The two lowest S levels of charges −1, −1, +3/2 with masses 4, 1, ∞, by a spectral homotopy

Particles 1, 2 and 3 have charges −1, −1, +3/2 and masses 4, 1, ∞, and move in continuous space. With ħ = 1,
H = p₁²/8 + p₂²/2 − 1.5/r₁ − 1.5/r₂ + 1/r₁₂,
where r₁ and r₂ are measured from particle 3.
The S sector has L = 0 and even parity. Its continuum starts at E∞ = −4.5, the 1s energy of the pair (1, 3). Enclose its lowest levels E₁ ≤ E₂, relative to the binding energies Bₖ = E∞ − Eₖ, taking the bound on E₃ from a homotopy.

Bounds and the final ranges are rounded outwards (lower ends down, upper ends up), but Ritz values along the path to the nearest. Gaps, shortfalls and margins come from the printed numbers, unless stated otherwise.

The start. Dropping 1/r₁₂ leaves the hydrogenic H(0), whose lowest S levels are at least −5.62500 (1s1s), −4.78125 (1s2s), −4.62500 (1s3s), −4.57032 (1s4s), −4.54500 (1s5s), −4.53125 (1s6s), −4.52296 (1s7s), −4.51758 (1s8s), −4.51389 (1s9s) and −4.51125 (1s10s).

The homotopy. H(t) = H(0) + t × 1/r₁₂ increases with t, so a lower bound on a level holds for all later t. Each step picks a t at which level j is still under the known bound ρ on level j + 1, and bounds level j by Temple's inequality, Eⱼ ≥ ⟨H⟩ − σ²/(ρ − ⟨H⟩), for a function of 120 terms with variance σ². It starts from H(0)'s level 10 less a small allowance, and rounds each bound down:
t | known | ⟨H(t)⟩ | σ² | new
0.14 | E₁₀ ≥ −4.51126 | −4.511434 | 3.07e-8 | E₉ ≥ −4.51162
0.265 | E₉ ≥ −4.51162 | −4.511952 | 1.10e-7 | E₈ ≥ −4.51229
0.385 | E₈ ≥ −4.51229 | −4.512750 | 2.45e-7 | E₇ ≥ −4.51329
0.5 | E₇ ≥ −4.51329 | −4.513994 | 4.61e-7 | E₆ ≥ −4.51465
0.625 | E₆ ≥ −4.51465 | −4.515484 | 8.30e-7 | E₅ ≥ −4.51648
0.755 | E₅ ≥ −4.51648 | −4.517630 | 1.49e-6 | E₄ ≥ −4.51893
0.9 | E₄ ≥ −4.51893 | −4.520497 | 2.74e-6 | E₃ ≥ −4.52225
So the index falls from 10 to 3, and that level's Ritz value at t = 1 is −4.51425.

The lowest Ritz values along the path, in the homotopy's space of 120 terms:
t | E₁ | E₂ | E₃ | E₄ | E₅
0 | −5.62500 | −4.78125 | −4.62500 | −4.57031 | −4.54500
0.25 | −5.30040 | −4.69763 | −4.58749 | −4.54911 | −4.53140
0.5 | −5.02455 | −4.62794 | −4.55642 | −4.53161 | −4.52019
0.75 | −4.80120 | −4.57269 | −4.53194 | −4.51787 | −4.51140
1 | −4.63544 | −4.53249 | −4.51425 | −4.50796 | −4.50508

Temple and Lehmann. Take the bound on E₃ as ρ = −4.52225. No level lies between E₂ and ρ, so (H − E₂)(H + 4.52225) ≥ 0. Any ψ with ⟨H⟩ < −4.52225 and variance σ² then gives E₂ ≥ ⟨H⟩ − σ²/(−4.52225 − ⟨H⟩). Temple's bound uses the second Rayleigh–Ritz function, and Lehmann's the function that maximizes the right-hand side, among
ψ = P(Ω) exp(−6r₁ − 0.42r₂) + P(Ω − 2) exp(−6r₁ − 1.6r₂) + P(Ω − 1) exp(−6.9r₁ − 6.9r₂),
where each P(n) is any polynomial of degree n in r₁, r₂, r₁₂ (absent for n < 0). For φ = exp(−6r₁ − 0.42r₂), with θᵢ the angle at particle i,
Hφ/φ ≈ −4.5882 − 1.08/r₂ + 1/r₁₂,
[H, r₁₂]φ/φ ≈ −1.25/r₁₂ + 1.5 cos θ₁ + 0.42 cos θ₂,
so a factor 1 + 0.8r₁₂ cancels φ's pole at r₁₂ = 0. The table gives the Ritz upper bound, that function's variance, the two lower bounds, and the gap from Lehmann to Ritz.
Ω | terms | Ritz | σ² | Temple | Lehmann | gap/B₂ | seconds
1 | 5 | −4.508 | 0.0725 | – | – | – | 0.01
2 | 15 | −4.530 | 0.0222 | −7.4 | −4.612 | 2.5 | 0.03
3 | 34 | −4.532 | 0.00212 | −4.75 | −4.551 | 0.58 | 0.08
4 | 65 | −4.5324 | 2.01e-4 | −4.553 | −4.5338 | 0.043 | 0.2
5 | 111 | −4.53249 | 1.76e-5 | −4.5343 | −4.53269 | 0.0062 | 0.6
6 | 175 | −4.532491 | 1.49e-6 | −4.53264 | −4.532525 | 0.0010 | 2
Up to Ω = 1 the Ritz value exceeds −4.52225, so no lower bound is given. Interval arithmetic certifies −4.532525 ≤ E₂ ≤ −4.532491, and the upper bound gives the scale B₂ ≈ 0.03249.

A certificate of 9 terms:
ψ = (1 − 0.11r₂ − 0.075r₁₂ − 0.048r₁r₂ + 0.01r₂r₁₂ + 0.048r₁r₁₂ − 0.014r₂³) exp(−6r₁ − 0.42r₂) + (−0.9r₂ + 0.76r₁₂) exp(−6r₁ − 1.6r₂)
has ⟨H⟩ ≈ −4.5335 and σ² ≈ 4.27e-4. Subtracting 4.27e-4/0.01125 gives E₂ ≥ −4.572, which is 1.2 B₂ short of the upper bound. Refitting without each term in turn, with unrounded coefficients, multiplies the shortfall by 1.5, 1.2, 1.1, 1.0, 1.1, 1.0, 3.3, 1.5, 1.5.

Uncertified moments of three trial functions for E₂, where a cusp is the mean logarithmic slope of ψ at contact:
function | Ritz, Ω = 2 | Lehmann, Ω = 2 | Ritz, Ω = 6
⟨r₁⟩ | 0.2501 | 0.2500 | 0.2501
⟨r₂⟩ | 9.555 | 9.291 | 11.54
⟨r₁₂⟩ | 9.561 | 9.294 | 11.55
⟨1/r₁₂⟩ | 0.1562 | 0.1213 | 0.1297
cusp in r₁ (Kato's value: −6) | −5.999 | −6.000 | −6.000
cusp in r₂ (Kato's value: −1.5) | −3.464 | −1.941 | −1.521
cusp in r₁₂ (Kato's value: 0.8) | 0.549 | 0.447 | 0.794

Level 1. The lower bound on E₂, rounded down, now serves as ρ = −4.533, with
ψ = P(Ω) exp(−6r₁ − 0.85r₂) + P(Ω − 1) exp(−10r₁ − 10r₂). Its first term has Hφ/φ ≈ −4.86125 − 0.65/r₂ + 1/r₁₂.
Ω | terms | Ritz | σ² | Temple | Lehmann | gap/B₁ | seconds
0 | 1 | −4.5883 | 0.287 | −9.8 | −9.8 | 38 | 0.01
1 | 5 | −4.6284 | 0.0805 | −5.48 | −5.16 | 3.9 | 0.01
2 | 14 | −4.6347 | 0.0292 | −4.93 | −4.706 | 0.53 | 0.02
3 | 30 | −4.6352 | 0.0100 | −4.734 | −4.654 | 0.14 | 0.04
4 | 55 | −4.6354 | 0.00294 | −4.665 | −4.6389 | 0.026 | 0.1
5 | 91 | −4.63544 | 6.26e-4 | −4.6416 | −4.63608 | 0.0047 | 0.4
6 | 140 | −4.63544 | 1.21e-4 | −4.6367 | −4.63556 | 8.9e-4 | 1
At Ω = 2, by the unrounded values, Lehmann gives up about 0.0047 in ⟨H⟩ to cut σ² from 0.0292 to 0.00737. So −4.63556 ≤ E₁ ≤ −4.63544, and the upper bound gives the scale B₁ ≈ 0.1354.

A certificate of 8 terms:
ψ = (1 − 0.45r₂ + 0.62r₁₂ + 0.3r₂² + 0.0021r₁r₁₂ − 0.2r₁₂² + 0.021r₁₂³) exp(−6r₁ − 0.85r₂) + (2r₁r₁₂) exp(−10r₁ − 10r₂)
has ⟨H⟩ ≈ −4.6295 and σ² ≈ 0.00499. Subtracting 0.00499/0.0965 gives E₁ ≥ −4.682, which is 0.34 B₁ short of the upper bound. Refitted without each term in turn, the shortfall grows by factors of 12, 2.9, 6.1, 8.0, 1.0, 3.1, 1.9, 1.3.

Where the slack in E₁ is. By quadrature, each range of the larger distance holds these shares of the Ritz function's probability and variance:
max(r₁, r₂) | probability at Ω = 5 | σ² at Ω = 2 | σ² at Ω = 5
below 0.08 | < 0.1% | 4.9% | 13.9%
0.08 to 0.5 | 1.9% | 83.0% | 75.6%
0.5 to 3 | 61.0% | 9.4% | 8.4%
3 to 7 | 35.0% | 2.5% | 0.9%
above 7 | 2.1% | 0.2% | 1.2%

What the starting level buys:
start at t = 0 | steps in t | E₃ ≥ | margin over E₂'s upper bound, in B₂
E₃ ≥ −4.625 | none | −4.625 | too low
E₄ ≥ −4.57032 | 0.365 | −4.57392 | too low
E₅ ≥ −4.545 | 0.29, 0.57 | −4.55112 | too low
E₆ ≥ −4.53125 | 0.24, 0.465, 0.69 | −4.53907 | too low
E₇ ≥ −4.52296 | 0.205, 0.395, 0.58, 0.775 | −4.53198 | 0.016
E₈ ≥ −4.51758 | 0.175, 0.34, 0.495, 0.655, 0.83 | −4.52743 | 0.16
E₉ ≥ −4.51389 | 0.155, 0.295, 0.435, 0.57, 0.715, 0.87 | −4.52439 | 0.25
E₁₀ ≥ −4.51126 | 0.14, 0.265, 0.385, 0.5, 0.625, 0.755, 0.9 | −4.52225 | 0.32
For comparison, Bazley's method, which replaces 1/r₁₂ by the inverse of the matrix of r₁₂ on 10 hydrogenic states, gives E₃ ≥ −4.51561, a margin of 0.52 B₂.

What follows. Far out, particle 2 feels −0.5/r, so B = 0.125/ν² defines an effective quantum number ν. The last 2 columns show how far each lower bound falls short of the best upper one, divided by that level's scale.
k | Bₖ | ν | H(0) | Lehmann
1 | 0.13544 to 0.13556 | 0.960 to 0.961 | 7.3 | 8.9e-4
2 | 0.032491 to 0.032525 | 1.960 to 1.962 | 7.7 | 0.0010